Relaxation rate of a birth–death process with pairwise autocatalysis

A count n = 0, 1, 2, … rises by one at rate b(n) = 2 + 4n + 0.5n(n − 1) (inflow + division + pairwise autocatalysis) and falls by one at rate d(n) = n + 0.5n(n − 1) + 0.2n(n − 1)(n − 2) (decay + pairwise competition + three-body loss). Bound the generator's gap Δ, with no cut-off on n.

Bounds are rounded outwards (lower ones down, upper ones up), and the constant B in Hardy's inequality is rounded up. Percentages come from the printed bounds.

For any observable f, the differences f(n+1) − f(n) decay under a tridiagonal matrix whose row n is −d(n), a(n) = b(n) + d(n+1), −b(n+1). Constants drop out, so its lowest level is Δ. A positive trial vector with successive ratios v(n) gives Chen's Barta-type bound Δ ≥ inf κ(n), κ = a(n) − d(n)/v(n−1) − b(n+1)v(n).
With v = 1, κ = 0.6n² − 0.6n − 3, and runs −3, −3, −1.8, 0.6, 4.2, 9, …. Its least value is at n = 0, and gives no bound.

From π(n+1)/π(n) = b(n)/d(n+1), the equilibrium π runs 0.028, 0.056, 0.113, 0.172, 0.198, 0.176, 0.125, 0.073, 0.036, 0.015, 0.0057, …, with median 4. Hardy's inequality gives Δ ≥ 1/(4B), where B is the largest product of a tail's probability and the resistance Σ1/(πb) between it and the median. From the unrounded π, the largest on each side are 0.0281 × 21.9 for n ≤ 0 and 0.258 × 0.389 for n ≥ 6. So Δ ≥ 1/(4 × 0.616) ≥ 0.405.

To force κ ≥ x, take p(n) = b(n+1)v(n) from the pivots p(n) = a(n) − x − b(n)d(n)/p(n−1):
n | b | d | a | p at x = 1.57, rounded down | at 1.58, up
0 | 2 | 0 | 3 | 1.43 | 1.42
1 | 6 | 1 | 9 | 3.234 | 3.195
2 | 11 | 3 | 18.2 | 6.425 | 6.292
3 | 17 | 7.2 | 31.8 | 11.17 | 10.77
4 | 24 | 14.8 | 51 | 17.63 | 16.44
5 | 32 | 27 | 77 | 26.42 | 22.87
6 | 41 | 45 | 111 | 39.59 | 28.75
7 | 51 | 70 | 154.2 | 62.45 | 28.45
8 | 62 | 103.2 | 207.8 | – | −18.67
As p(7) ≥ b(8), continue with v = 1. Then κ(8 + j) − 1.57 ≥ 0.6j² + 9j + 29.03 ≥ 0, so Δ ≥ 1.57. The pivot −18.67 shows that a finite block has a level at or below 1.58, so Δ ≤ 1.58.

The same two tests, with x optimized:
pivots kept | tail v | Δ ≥ | Δ ≤ | width over the best upper bound | seconds
2 | 1 | none | 2.13 | – | 0.05
4 | 1 | none | 1.71 | – | 0.04
6 | 1 | 1.45 | 1.609 | 10% | 0.05
7 | 1 | 1.550 | 1.592 | 2.7% | 0.05
9 | 1 | 1.5756 | 1.5794 | 0.24% | 0.04
11 | 1 | 1.57730 | 1.57759 | 0.018% | 0.05
13 | 1 | 1.57739 | 1.57742 | 0.0019% | 0.05

So 1.57739 ≤ Δ ≤ 1.57742, a width of 0.0019% of the upper bound. Hardy reaches 26% of that bound. The test function n has ⟨b⟩/Var n ≈ 27.92/4.167, about 4.25 times that bound (uncertified).